Raising a lower bound a few operators at a time: 8 electrons in 7 orbitals of maleic anhydride with its C5–O6 bond stretched to 1.40 Å

Maleic anhydride (C₄H₂O₃, SMILES O=C1C=CC(=O)O1, with its heavy atoms numbered from the left), with its C5–O6 bond stretched from 1.19 to 1.40 Å. Bond lengths in Å: C4–C5 1.49. We keep 8 electrons in 7 localized RHF/6-31G orbitals, and freeze the other 42. Filled in the mean field: 1 = s(O6), 2 = σ(C4–C5), 3 = σ(C5–O6), 4 = π(C5–O6). Empty: 5 = π*(C5–O6), 6 = σ*(C5–O6), 7 = σ*(C4–C5).

Let a_p and b_p remove an up and a down electron from orbital p, and E_pq = a_p†a_q + b_p†b_q. Then H = Σ h_pq E_pq + ½ Σ (pq|rs) (E_pq E_rs − δ_qr E_ps) is defined by these rounded integrals, with h_pq = h_qp and (pq|rs) = (qp|rs) = (rs|pq). Any others are set to zero. That can drop small repulsion integrals, apart from their mean field, which we add to h. With that and the rounding, this H is only a model of the active space. Energies are in millihartree.
h11 = −4506, h22 = −3519, h33 = −4700, h44 = −3896, h55 = −3320, h66 = −3672, h77 = −2499, h12 = 7, h13 = −405, h16 = 179, h17 = −2, h23 = −97, h26 = −133, h27 = 403, h36 = 388, h37 = −47, h45 = 378, h67 = 98
(11|11) = 853, (11|22) = 246, (11|33) = 546, (11|44) = 607, (11|55) = 423, (11|66) = 573, (11|77) = 253, (22|22) = 714, (22|33) = 392, (22|44) = 320, (22|55) = 446, (22|66) = 402, (22|77) = 645, (33|33) = 777, (33|44) = 569, (33|55) = 517, (33|66) = 709, (33|77) = 397, (44|44) = 569, (44|55) = 459, (44|66) = 557, (44|77) = 319, (55|55) = 517, (55|66) = 520, (55|77) = 437, (66|66) = 694, (66|77) = 406, (77|77) = 633
(13|13) = 30, (14|14) = 91, (15|15) = 43, (16|16) = 59, (23|23) = 11, (24|24) = 10, (25|25) = 31, (26|26) = 18, (27|27) = 153, (34|34) = 53, (35|35) = 26, (36|36) = 191, (37|37) = 16, (45|45) = 139, (46|46) = 28, (56|56) = 37, (57|57) = 27, (67|67) = 20
(11|16) = 63, (11|17) = −21, (11|26) = 28, (11|27) = −38, (11|36) = −178, (11|37) = 18, (11|45) = −203, (11|67) = −13, (22|16) = −42, (22|17) = 11, (22|26) = −23, (22|27) = −19, (22|36) = 92, (22|37) = −27, (22|45) = 96, (33|13) = 47, (33|16) = −80, (33|26) = 33, (33|27) = −95, (33|36) = −49, (33|37) = 23, (33|45) = −46, (44|13) = 31, (44|16) = −23, (44|26) = 24, (44|27) = −60, (44|36) = −94, (44|37) = 13, (44|45) = −114, (55|16) = −41, (55|23) = 10, (55|27) = −98, (55|36) = 34, (55|45) = 28, (66|13) = 30, (66|16) = −58, (66|26) = 25, (66|27) = −98, (66|36) = −56, (66|37) = 21, (66|45) = −51, (77|16) = −42, (77|26) = −20, (77|36) = 89, (77|37) = −20, (77|45) = 86
(13|16) = −34, (13|36) = −34, (13|45) = −18, (14|15) = −61, (14|34) = 34, (14|35) = −12, (14|46) = −16, (14|56) = 14, (15|34) = −27, (15|56) = −16, (16|27) = 15, (16|36) = −12, (16|45) = −21, (23|26) = 11, (23|27) = −14, (23|36) = 14, (23|67) = −10, (24|25) = 17, (24|35) = 10, (24|57) = −15, (25|34) = 16, (25|35) = 15, (25|47) = −13, (25|56) = 16, (25|57) = −27, (26|36) = −10, (26|45) = −11, (26|67) = −14, (27|36) = −37, (27|45) = −32, (27|67) = −15, (34|56) = 38, (34|57) = −11, (35|46) = 24, (35|56) = 15, (35|57) = −12, (36|45) = 128, (36|67) = 14, (37|67) = 14, (45|67) = 10, (47|57) = 12, (56|57) = −12

E₀ is the lowest energy of this finite-basis H for 8 electrons with total spin 0. ⟨H⟩ is linear in the moments γ_pq = ⟨E_pq⟩ and Γ(pq|rs) = ⟨E_pq E_rs⟩ − δ_qr γ_ps, the spin-free one- and two-electron reduced density matrices (RDMs). As H is real, we can take the state to be real, with γ_pq = γ_qp and Γ(pq|rs) = Γ(rs|pq) = Γ(qp|sr). Minimizing ⟨H⟩ over all values of the moments that meet a chosen set of necessary conditions is a semidefinite program, and gives a lower bound (the variational 2-RDM method, or bootstrap).

Our operators are the excitations E_pq, the triplet excitations M_pq = √6 b_p†a_q, the singlet pairs S_pq = b_q a_p + b_p a_q, the triplet pairs T_pq = √6 a_q a_p, the hole pairs S† and T†, and c_p = √2 a_p and c†. The square roots only clear fractions. Averaging a state over all directions of its spin leaves γ and Γ unchanged, so we always do so, for trial states too. Then γ and Γ determine the averages of our operators' products. Normal ordering gives
⟨S_pq†S_rs⟩ = Γ(pr|qs) + Γ(ps|qr)
⟨T_pq†T_rs⟩ = Γ(pr|qs) − Γ(ps|qr)
For holes, add 2δ_pq w_rs + 2δ_rs w_pq − δ_ps w_rq − δ_rq w_ps to each Γ(pq|rs), where w = δ − γ.

The N-representability conditions that we impose are:
- Sum rules, two for the number of electrons and one for the total spin: Σ γ_pp = 8, Σ_r Γ(pq|rr) = 7γ_pq and Σ_r Γ(pr|rq) = −2γ_pq.
- Box bounds: 0 ≤ γ_pp ≤ 2, 0 ≤ Γ(pp|qq) ≤ 4, and any other γ is within ±1 and Γ within ±2.
- ⟨A†A⟩ ≥ 0 for each single operator A above.
- The square O†O has ⟨O†O⟩ ≥ 0 for every real combination O of the operators in a chosen basis, so that their moment matrix ⟨A†B⟩ is positive semidefinite. It has a block for each type of operator, and the constant 1 counts as type E. Complete blocks give the P (S, T), Q (S†, T†) and G (E, M) conditions.

This H is small enough to diagonalize, so we do that first. To make a trial state, we take the main kets of the exact lowest state, and optimize and round their amplitudes. This trial state, which we don't normalize, gives an upper bound. In its kets, pq creates the singlet pair a_p†b_q† + a_q†b_p†, and pp creates a_p†b_p†.
ψ = 200|11 22 33 44⟩ − 35|11 22 33 55⟩ − 17|11 22 44 66⟩ + 16|11 22 33 45⟩ − 15|11 33 44 77⟩ − 10|11 22 36 45⟩ + 6|11 22 34 56⟩ + 5|11 22 55 66⟩ − 5|22 33 44 66⟩ − 4|11 22 33 66⟩ − 4|11 22 36 44⟩ + 4|11 22 36 55⟩ − 4|13 22 44 66⟩ + 4|16 22 33 45⟩ − 4|22 33 44 55⟩ − 3|11 22 44 55⟩ − 3|11 24 33 57⟩ − 3|11 33 44 55⟩ + 3|11 33 55 77⟩ + 2|11 26 33 45⟩ + 2|11 27 36 44⟩ − 2|13 22 44 55⟩ − 2|16 22 33 55⟩ + |11 23 44 55⟩ − |11 23 44 66⟩ − |11 27 36 55⟩ − |11 33 45 77⟩ + |11 36 45 77⟩ + |11 44 66 77⟩ + |13 22 55 66⟩ − |14 22 33 56⟩ − |16 27 33 44⟩
Its energy is U ≈ −20092.217, and its correlation energy, counted from its first ket, is 93. The orbitals hold 1.99, 1.99, 1.96, 1.91, 0.10, 0.04 and 0.01 electrons. By the gap we mean U minus the lower bound, and by a gain or loss a rise or fall of the lower bound. We also solve with complete blocks beforehand, and use that bound and E₀ to judge our progress and decide when to stop.

We start with these operators in the basis:
Complete blocks: E, M, S, T
The bound is then −20113.89.

At each step we look for single operators or small groups that would rule out the current minimizer, and shortlist them, mainly by cheap estimates that use ψ. We try each candidate by solving again, and keep the one that raises the bound most per operator. Those that we show or work through are picked afterwards: the winner, and a sample that favours large gains and violations. Choices are made before rounding, and ties or very near ties are broken arbitrarily. Gains, losses and computed bounds follow from the rounded gaps, so a very small gain or loss shows as zero. Moments, matrix entries, weights and other diagnostics are each rounded from unrounded values, so they can disagree in the last digits, or show as zero when small. Numbers are computed in floating point unless they are called proved. Proved bounds are rounded outwards, and the windows between them come from the printed numbers, as do percentages. By the minimizer we mean the optimal moments, taken near their analytic centre if they aren't unique.

The dual solution is a certificate: it writes ⟨H⟩ as the bound plus nonnegative terms, such as weighted squares. A term's slack is its value in ψ, so the slacks add up to the gap and show where the bound, or ψ, falls short. In a tight certificate, an operator's square can therefore have a large weight only if the operator nearly annihilates ψ. A certificate's split into squares isn't unique, so squares that we quote in different places can come from different splits. If a square averages to −v at the minimizer, forcing it up to zero should raise the bound by about kv²/2, where k is its stiffness. A new operator often gains more than that, since it allows other squares too. One extra solve gives the stiffness of every square: 1/k = gᵀ(∇²Φ)⁻¹g, where g is the gradient of that average with respect to the independent moments, and Φ = −μ Σ log det is the interior-point solver's barrier, summed over the blocks and scalar inequalities, at the central path's point with μ = gap/200.

Step 1. The gap is 21.67. We try 12 candidates, and show 6.
Terms with most slack, taking at most one from each block: the square of E22 + 0.93 E77 + 0.79 E36 − 3.59 + … with weight 460 has 2.8; the square of S66 + 0.75 S55 + 0.34 S77 + 0.17 S44 + … with weight 37 has 2.4; the square of M15 − 0.51 M14 + 0.26 M41 − 0.25 M34 + … with weight 44 has 1.6.
The off-diagonal moments that lower the minimizer's energy most, relative to ψ, are Γ(36|36) = −0.21 (−0.17 in ψ; coefficient 191 in ⟨H⟩, counting every term with this moment), Γ(11|45) = 0.262 (0.243 in ψ; coefficient −406 in ⟨H⟩) and γ26 = 0.024 (0.003 in ψ; coefficient −266 in ⟨H⟩).
add | lowest eigenvector of the enlarged matrix | eigenvalue −v | eigenvector's square in ψ | k | kv²/2 | gain
S11†, S22†, S44†, S55† | 0.7 S11† + 0.7 S44† + 0.3 S22† + 0.2 S55† | −0.10 | 0.017 | 310 | 1.6 | 2.99
S11†, S44†, S55† | 0.7 S11† + 0.7 S44† + 0.2 S55† | −0.086 | 0.011 | 480 | 1.8 | 2.65
S11†, S44†, S55†, S66† | 0.7 S11† + 0.6 S44† + 0.2 S55† + 0.07 S66† | −0.11 | 0.015 | 490 | 3.0 | 4.35
S11†, S66† | S11† + 0.07 S66† | −0.0074 | 0.010 | 2300 | 0.06 | 0.17
T16†, T36† | 0.8 T36† + 0.7 T16† | −0.0094 | 0.0024 | 4700 | 0.21 | 0.38
T16†, T36†, T45† | 0.8 T36† + 0.5 T16† + 0.3 T45† | −0.013 | 0.0016 | 5000 | 0.42 | 0.65
We keep S11†, S44†, S55† and S66†. To see why S11† and S66† go together, note that S11†|22 33 44 66⟩ = S66†|11 22 33 44⟩. These kets have amplitudes −5 and 200 in ψ, so they cancel in S11† + 0.025 S66†. Its square averages to 0.0016 in ψ, against 0.0038 for S11† alone. The new certificate has S66† in the square of S11† + 0.3 S44† + 0.08 S55† + 0.06 S66†, with weight 113, and its cross terms with S66† supply 26 of the coefficient 59 of Γ(16|16) in ⟨H⟩.

Step 2. The gap is 17.32. We try 19 candidates, and show 8.
Slack in each block or other part of the certificate, leaving out any that rounds to zero: single operators 0.1, E 9.6, M 5.1, S 2.0, S† 0.5.
(a) The minimizer has Γ(25|35) = −0.05 (−0.01 in ψ; coefficient 30 in ⟨H⟩) and Γ(44|44) = 1.852 (1.873 in ψ). For A = S23†, B = S44† and C = S55†,
⟨A†A⟩ = 2 − γ22 − γ33 + Γ(22|33) + Γ(23|32) = 0.0046
⟨A†B⟩ = 2Γ(24|34) = 0.0081, ⟨B†B⟩ = 4 − 4γ44 + 2Γ(44|44) = 0.166
⟨A†C⟩ = 2Γ(25|35) = −0.106, ⟨B†C⟩ = 2Γ(45|45) = −0.711, ⟨C†C⟩ = 4 − 4γ55 + 2Γ(55|55) = 3.71
So O = A + 0.4B + 0.1C has ⟨O†O⟩ = −0.0033, against 0.0032 in ψ.
Adding S23† would give the enlarged matrix the lowest eigenvalue −0.0073, whose eigenvector's square has stiffness 1100, which suggests a gain of 0.03. It gains 0.08.
(b) The minimizer has Γ(14|15) = 0.025 (0.003 in ψ; coefficient −122 in ⟨H⟩) and Γ(11|11) = 1.981 (1.992 in ψ). For A = S11† and B = S45†,
⟨A†A⟩ = 4 − 4γ11 + 2Γ(11|11) = 0.014
⟨A†B⟩ = 2Γ(14|15) = 0.050, ⟨B†B⟩ = 2 − γ44 − γ55 + Γ(44|55) + Γ(45|54) = 0.059
So O = A − 0.6B has ⟨O†O⟩ = −0.025, against 0.019 in ψ.
Adding S45† would give eigenvalue −0.032 and stiffness 1500, so we expect 0.77. It gains 1.38.
Gains from other candidates: S22† → 0.57; S22† and S33† → 1.86; S27† → 0.01; S33† → 1.25; T16† and T36† → 0.39; T16†, T36† and T45† → 0.58.
We keep S45†, which puts a singlet pair into π(C5–O6) and π*(C5–O6).

Step 3. The gap is 15.94. We try 17 candidates, and show 7.
(a) The minimizer has Γ(33|33) = 1.931 (1.943 in ψ) and Γ(36|36) = −0.20 (−0.17 in ψ; coefficient 191 in ⟨H⟩). For A = S33†, B = S44†, C = S66† and D = S55†,
⟨A†A⟩ = 4 − 4γ33 + 2Γ(33|33) = 0.031
⟨A†B⟩ = 2Γ(34|34) = 0.008, ⟨B†B⟩ = 4 − 4γ44 + 2Γ(44|44) = 0.154
⟨A†C⟩ = 2Γ(36|36) = −0.41, ⟨B†C⟩ = 2Γ(46|46) = −0.14, ⟨C†C⟩ = 4 − 4γ66 + 2Γ(66|66) = 3.86
⟨A†D⟩ = 2Γ(35|35) = −0.13, ⟨B†D⟩ = 2Γ(45|45) = −0.70, ⟨C†D⟩ = 2Γ(56|56) = 0.05, ⟨D†D⟩ = 4 − 4γ55 + 2Γ(55|55) = 3.72
So O = A + 0.6B + 0.12C + 0.1D has ⟨O†O⟩ = −0.039, against 0.0055 in ψ.
Adding S33† would give eigenvalue −0.040 and stiffness 570, so we expect 0.46. It gains 1.17.
(b) The minimizer has Γ(25|25) = −0.12 (−0.03 in ψ; coefficient 31 in ⟨H⟩) and Γ(44|44) = 1.855 (1.873 in ψ). For A = S22†, B = S44† and C = S55†,
⟨A†A⟩ = 4 − 4γ22 + 2Γ(22|22) = 0.033
⟨A†B⟩ = 2Γ(24|24) = −0.002, ⟨B†B⟩ = 4 − 4γ44 + 2Γ(44|44) = 0.154
⟨A†C⟩ = 2Γ(25|25) = −0.25, ⟨B†C⟩ = 2Γ(45|45) = −0.70, ⟨C†C⟩ = 4 − 4γ55 + 2Γ(55|55) = 3.72
So O = A + 0.9B + 0.2C has ⟨O†O⟩ = −0.049, against 0.029 in ψ.
Adding S22† would give eigenvalue −0.046 and stiffness 210, so we expect 0.22. It gains 0.42.
Gains from other candidates: S13† → 0.08; S22† and S33† → 1.71; S36† → 1.00; T16† and T36† → 0.47; T36† and T45† → 0.33.
We keep S33†, which puts a singlet pair into σ(C5–O6). Note that S33†|11 22 44 66⟩ = S66†|11 22 33 44⟩. These kets have amplitudes −17 and 200 in ψ, so they cancel in S33† + 0.085 S66†. Its square averages to 0.0016 in ψ, against 0.030 for S33† alone. The new certificate has S33† in the square of S11† + 0.47 S33† + 0.29 S44† + 0.09 S66† + …, with weight 78, and its cross terms with S33† supply 43 of the coefficient 53 of Γ(34|34) in ⟨H⟩.

Step 4. The gap is 14.77. We try 17 candidates, and show 8.
Terms with most slack: the square of E22 + 0.91 E77 + 0.82 E36 − 2.9 + … with weight 374 has 2.3; the square of S66 + 0.92 S77 + 0.83 S55 + 0.3 S37 + … with weight 23 has 1.3.
(a) The minimizer has γ66 = 0.052 (0.041 in ψ) and γ55 = 0.115 (0.095 in ψ). For A = T36†, B = T45† and C = T16†,
⟨A†A⟩ = 6 − 3γ33 − 3γ66 + Γ(33|66) − Γ(36|63) = 0.002
⟨A†B⟩ = Γ(34|65) − Γ(35|64) = −0.014, ⟨B†B⟩ = 6 − 3γ44 − 3γ55 + Γ(44|55) − Γ(45|54) = 0.009
⟨A†C⟩ = −3γ13 + Γ(13|66) − Γ(16|63) = −0.009, ⟨B†C⟩ = Γ(14|65) − Γ(15|64) = 0.006, ⟨C†C⟩ = 6 − 3γ11 − 3γ66 + Γ(11|66) − Γ(16|61) = 0.00
So O = A + 0.6B + 0.4C has ⟨O†O⟩ = −0.016, against 0.0023 in ψ.
Adding T16†, T36† and T45† would give eigenvalue −0.010 and stiffness 6500, so we expect 0.33. They gain 0.65.
(b) The minimizer has Γ(13|16) = 0.008 (−0.001 in ψ; coefficient −68 in ⟨H⟩) and Γ(11|11) = 1.983 (1.992 in ψ). For A = S11†, B = S36†, C = S45† and D = S66†,
⟨A†A⟩ = 4 − 4γ11 + 2Γ(11|11) = 0.012
⟨A†B⟩ = 2Γ(13|16) = 0.016, ⟨B†B⟩ = 2 − γ33 − γ66 + Γ(33|66) + Γ(36|63) = 0.035
⟨A†C⟩ = 2Γ(14|15) = 0.014, ⟨B†C⟩ = Γ(34|65) + Γ(35|64) = −0.016, ⟨C†C⟩ = 2 − γ44 − γ55 + Γ(44|55) + Γ(45|54) = 0.056
⟨A†D⟩ = 2Γ(16|16) = −0.13, ⟨B†D⟩ = −2γ36 + 2Γ(36|66) = 0.13, ⟨C†D⟩ = 2Γ(46|56) = 0.00, ⟨D†D⟩ = 4 − 4γ66 + 2Γ(66|66) = 3.86
So O = A − 0.6B − 0.4C + 0.06D has ⟨O†O⟩ = −0.016, against 0.014 in ψ.
Adding S36† would give eigenvalue −0.012 and stiffness 5500, so we expect 0.40. It gains 0.67.
Gains from other candidates: S13† → 0.48; S17† → 0.09; S22† → 0.54; S23† → 0.05; S27† → 0.01; T16† and T36† → 0.36.
We keep S36†, which puts a singlet pair into σ(C5–O6) and σ*(C5–O6). Since S36† puts an electron into the nearly full σ(C5–O6), it nearly annihilates ψ, and its square averages to only 0.036 there. The new certificate has S36† in the square of S11† + 0.26 S44† + 0.25 S33† − 0.23 S36† + …, with weight 120, and its cross terms with S36† supply −28 of the coefficient −98 of Γ(33|36) in ⟨H⟩.

Step 5. The gap is 14.10. We try 16 candidates, and show 5.
(a) The minimizer has γ55 = 0.113 (0.095 in ψ) and γ66 = 0.050 (0.041 in ψ). For A = T36† and B = T45†,
⟨A†A⟩ = 6 − 3γ33 − 3γ66 + Γ(33|66) − Γ(36|63) = 0.002
⟨A†B⟩ = Γ(34|65) − Γ(35|64) = −0.013, ⟨B†B⟩ = 6 − 3γ44 − 3γ55 + Γ(44|55) − Γ(45|54) = 0.008
So O = A + 0.8B has ⟨O†O⟩ = −0.014, against 0.0027 in ψ.
Adding T36† and T45† would give eigenvalue −0.0081 and stiffness 4900, so we expect 0.16. They gain 0.30.
(b) The minimizer has γ66 = 0.050 (0.041 in ψ) and Γ(16|61) = −0.040 (−0.034 in ψ; coefficient 59 in ⟨H⟩). For A = S16† and B = S36†,
⟨A†A⟩ = 2 − γ11 − γ66 + Γ(11|66) + Γ(16|61) = 0.0053
⟨A†B⟩ = −γ13 + Γ(13|66) + Γ(16|63) = −0.0149, ⟨B†B⟩ = 2 − γ33 − γ66 + Γ(33|66) + Γ(36|63) = 0.0344
So O = A + 0.4B has ⟨O†O⟩ = −0.0011, against 0.00092 in ψ.
Adding S16† would give eigenvalue −0.0016 and stiffness 16000, so we expect 0.02. It gains 0.06.
(c) The minimizer has Γ(25|25) = −0.13 (−0.03 in ψ; coefficient 31 in ⟨H⟩) and Γ(26|26) = −0.08 (0.00 in ψ; coefficient 18 in ⟨H⟩). For A = S22†, B = S44†, C = S55† and D = S66†,
⟨A†A⟩ = 4 − 4γ22 + 2Γ(22|22) = 0.032
⟨A†B⟩ = 2Γ(24|24) = 0.004, ⟨B†B⟩ = 4 − 4γ44 + 2Γ(44|44) = 0.161
⟨A†C⟩ = 2Γ(25|25) = −0.260, ⟨B†C⟩ = 2Γ(45|45) = −0.69, ⟨C†C⟩ = 4 − 4γ55 + 2Γ(55|55) = 3.72
⟨A†D⟩ = 2Γ(26|26) = −0.17, ⟨B†D⟩ = 2Γ(46|46) = −0.14, ⟨C†D⟩ = 2Γ(56|56) = 0.04, ⟨D†D⟩ = 4 − 4γ66 + 2Γ(66|66) = 3.86
So O = A + 0.8B + 0.2C + 0.1D has ⟨O†O⟩ = −0.051, against 0.060 in ψ.
Adding S22† would give eigenvalue −0.047 and stiffness 330, so we expect 0.36. It gains 0.59.
Gains from other candidates: S13† → 0.49; S17† → 0.05.
We keep S22†, which puts a singlet pair into σ(C4–C5). Since S22† puts an electron into the nearly full σ(C4–C5), it nearly annihilates ψ, and its square averages to only 0.023 there. The new certificate has S22† in the square of S22† + 0.56 S33† + 0.55 S11† + 0.21 S55† + …, with weight 13, and its cross terms with S22† supply 11 of the coefficient 31 of Γ(25|25) in ⟨H⟩.

Step 6. The gap is 13.51. We try 15 candidates, and show 10.
(a) The minimizer has γ66 = 0.049 (0.041 in ψ) and γ13 = 0.0146 (0.0113 in ψ; coefficient −810 in ⟨H⟩). For A = T36† and B = T16†,
⟨A†A⟩ = 6 − 3γ33 − 3γ66 + Γ(33|66) − Γ(36|63) = 0.0026
⟨A†B⟩ = −3γ13 + Γ(13|66) − Γ(16|63) = −0.0073, ⟨B†B⟩ = 6 − 3γ11 − 3γ66 + Γ(11|66) − Γ(16|61) = 0.007
So O = A + 0.8B has ⟨O†O⟩ = −0.0046, against 0.0043 in ψ.
Adding T16† and T36† would give eigenvalue −0.0029 and stiffness 12000, so we expect 0.05. They gain 0.09.
(b) The minimizer has Γ(25|25) = −0.10 (−0.03 in ψ; coefficient 31 in ⟨H⟩) and Γ(27|27) = −0.171 (−0.148 in ψ; coefficient 153 in ⟨H⟩). For A = S22†, B = S45†, C = S55† and D = S77†,
⟨A†A⟩ = 4 − 4γ22 + 2Γ(22|22) = 0.0327
⟨A†B⟩ = 2Γ(24|25) = 0.005, ⟨B†B⟩ = 2 − γ44 − γ55 + Γ(44|55) + Γ(45|54) = 0.059
⟨A†C⟩ = 2Γ(25|25) = −0.208, ⟨B†C⟩ = −2γ45 + 2Γ(45|55) = −0.32, ⟨C†C⟩ = 4 − 4γ55 + 2Γ(55|55) = 3.72
⟨A†D⟩ = 2Γ(27|27) = −0.341, ⟨B†D⟩ = 2Γ(47|57) = 0.01, ⟨C†D⟩ = 2Γ(57|57) = 0.00, ⟨D†D⟩ = 4 − 4γ77 + 2Γ(77|77) = 3.96
So O = A + 0.3B + 0.1C + 0.1D has ⟨O†O⟩ = −0.011, against 0.020 in ψ.
Adding S77† would give eigenvalue −0.024 and stiffness 3600, so we expect 1.0. It gains 1.02.
(c) The minimizer has Γ(11|44) = 3.76 (3.80 in ψ) and Γ(14|41) = −1.882 (−1.901 in ψ; coefficient 91 in ⟨H⟩). For A = T14† and B = T56†,
⟨A†A⟩ = 6 − 3γ11 − 3γ44 + Γ(11|44) − Γ(14|41) = 0
⟨A†B⟩ = Γ(15|46) − Γ(16|45) = −0.122, ⟨B†B⟩ = 6 − 3γ55 − 3γ66 + Γ(55|66) − Γ(56|65) = 5.57
So O = A + 0.02B has ⟨O†O⟩ = −0.0027, against 0.00085 in ψ.
Adding T14† and T56† would give eigenvalue −0.0027 and stiffness 7800, so we expect 0.03. They gain 0.06.
Gains from other candidates: S12† → 0.01; S13† → 0.41; S16† → 0.04; S23† → 0.34; S27† → 0.05; S37† → 0.03; T16†, T36† and T45† → 0.30.
We keep S77†, which puts a singlet pair into σ*(C4–C5). Note that S22†|11 33 44 77⟩ = S77†|11 22 33 44⟩. These kets have amplitudes −15 and 200 in ψ, so they cancel in S22† + 0.075 S77†. Its square averages to 0.0011 in ψ, against 0.023 for S22† alone. The new certificate has S77† in the square of S22† + 0.16 S33† + 0.15 S45† + 0.09 S77† + …, with weight 76, and its cross terms with S77† supply 26 of the coefficient 153 of Γ(27|27) in ⟨H⟩.

Step 7. The gap is 12.49. We try 14 candidates, and show 7.
(a) The minimizer has Γ(44|45) = 0.164 (0.153 in ψ; coefficient −228 in ⟨H⟩) and Γ(14|34) = −0.010 (−0.004 in ψ; coefficient 68 in ⟨H⟩). For A = S13†, B = S45† and C = S44†,
⟨A†A⟩ = 2 − γ11 − γ33 + Γ(11|33) + Γ(13|31) = 0.006
⟨A†B⟩ = Γ(14|35) + Γ(15|34) = 0.008, ⟨B†B⟩ = 2 − γ44 − γ55 + Γ(44|55) + Γ(45|54) = 0.060
⟨A†C⟩ = 2Γ(14|34) = −0.019, ⟨B†C⟩ = −2γ45 + 2Γ(44|45) = 0.079, ⟨C†C⟩ = 4 − 4γ44 + 2Γ(44|44) = 0.155
So O = A − 0.6B + 0.4C has ⟨O†O⟩ = −0.010, against 0.010 in ψ.
Adding S13† would give eigenvalue −0.011 and stiffness 1600, so we expect 0.10. It gains 0.34.
(b) The minimizer has Γ(25|35) = −0.07 (−0.01 in ψ; coefficient 30 in ⟨H⟩). For A = S23†, B = S45† and C = S55†,
⟨A†A⟩ = 2 − γ22 − γ33 + Γ(22|33) + Γ(23|32) = 0.0023
⟨A†B⟩ = Γ(24|35) + Γ(25|34) = 0.001, ⟨B†B⟩ = 2 − γ44 − γ55 + Γ(44|55) + Γ(45|54) = 0.060
⟨A†C⟩ = 2Γ(25|35) = −0.137, ⟨B†C⟩ = −2γ45 + 2Γ(45|55) = −0.33, ⟨C†C⟩ = 4 − 4γ55 + 2Γ(55|55) = 3.71
So O = A + 0.3B + 0.06C has ⟨O†O⟩ = −0.0067, against 0.0072 in ψ.
Adding S23† would give eigenvalue −0.014 and stiffness 2400, so we expect 0.24. It gains 0.42.
(c) The minimizer has γ55 = 0.112 (0.095 in ψ) and γ66 = 0.048 (0.041 in ψ). For A = T36† and B = T45†,
⟨A†A⟩ = 6 − 3γ33 − 3γ66 + Γ(33|66) − Γ(36|63) = 0.002
⟨A†B⟩ = Γ(34|65) − Γ(35|64) = −0.0116, ⟨B†B⟩ = 6 − 3γ44 − 3γ55 + Γ(44|55) − Γ(45|54) = 0.009
So O = A + 0.8B has ⟨O†O⟩ = −0.011, against 0.0027 in ψ.
Adding T36† and T45† would give eigenvalue −0.0066 and stiffness 5000, so we expect 0.11. They gain 0.22.
Gains from other candidates: S16† → 0.02; S26† → 0.01; S67† → 0.03; T14† and T56† → 0.03.
We keep S23†, which puts a singlet pair into σ(C4–C5) and σ(C5–O6).

With 10 operators added, the bound is −20104.29 and the gap is 12.07. We stop here, because little is left to gain in this way.

To judge what completing one block would gain, we can add up kv²/2 over the negative eigenvectors that it would have at the last minimizer:
block | lowest eigenvalue | Σ kv²/2 | gain
S† | −0.013 | 0.28 | 0.90
T† | −0.0093 | 0.13 | 0.59
Completing every block, which gives all of P, Q and G, would leave a gap of 10.64. Adding the T1 and T2 conditions as well, ⟨O†O + OO†⟩ ≥ 0 for every cubic O, would leave 2.170.

A cheaper search takes the candidate with the highest score per operator at each step, without trying the others. Let −v be the lowest eigenvalue that the candidate's block would have at the minimizer, and s the average in ψ of that eigenvector's square. To offset the factors √6, we divide the violations in blocks M, T and T† by 3 before comparing them. From the same start, each score picks up to 10 operators, and stops sooner if it finds no candidate that fits. These are its picks, and the gap after each:
By the violation v: S11†, S44† and S55† → 19.02; S45† → 17.67; S22† → 17.45; S33† and S66† → 14.23; S77† → 13.33; S36† → 12.49; S23† → 12.07.
By the relative violation v/(v + s): S33† and S66† → 21.34; S11† → 20.13; S45† → 19.26; S16† → 18.55; S44† → 16.51; S55† → 14.31; S13† → 13.81; S22† → 13.23; S77† → 12.38.
By their product v²/(v + s): S11†, S44† and S55† → 19.02; S45† → 17.67; S33† and S66† → 14.77; S22† → 14.23; S77† → 13.33; S36† → 12.49; S23† → 12.07.
By the estimate kv²/2, capped at gap × v/(v + s): S11†, S44†, S55† and S66† → 17.32; S45† → 15.94; S36† → 14.94; S33† → 14.10; S22† → 13.51; S77† → 12.49; S23† → 12.07.
The search above left 12.07 after 10 operators.

The sum-of-squares certificate for the conditions that we chose, rounded to rational numbers and verified in exact arithmetic, proves E₀ ≥ −20104.29. These are some of its main squares:
weight | operator | slack
492 | E22 + 0.94 E77 + 0.41 E36 − 2.76 + … | 1.6
374 | E27 − 0.14 E33 − 0.13 E66 + 0.37 + … | 0.6
342 | E36 + 0.2 E45 + 0.18 E55 − 0.34 + … | 0.9
159 | E33 + 0.79 E66 + 0.78 E13 − 2.11 + … | 0.5
68 | M36 + 0.39 M45 + 0.36 M16 + 0.32 M13 + … | 0.3
64 | M33 + 0.88 M66 + 0.66 M55 + 0.63 M44 + … | 0.4
The sum E22 + E77 counts the electrons in σ(C4–C5) and σ*(C4–C5) together, and that number fluctuates much less than its parts: its variance is 0.0013 in ψ, against 0.025 for E22 alone.

With the trial state, we have proved −20104.29 ≤ E₀ ≤ −20092.21, a window of 12.08, or 13% of ψ's correlation energy. Our earlier diagonalization gave E₀ ≈ −20093.92, so the lower bound is off by 10.37 and the upper by 1.71.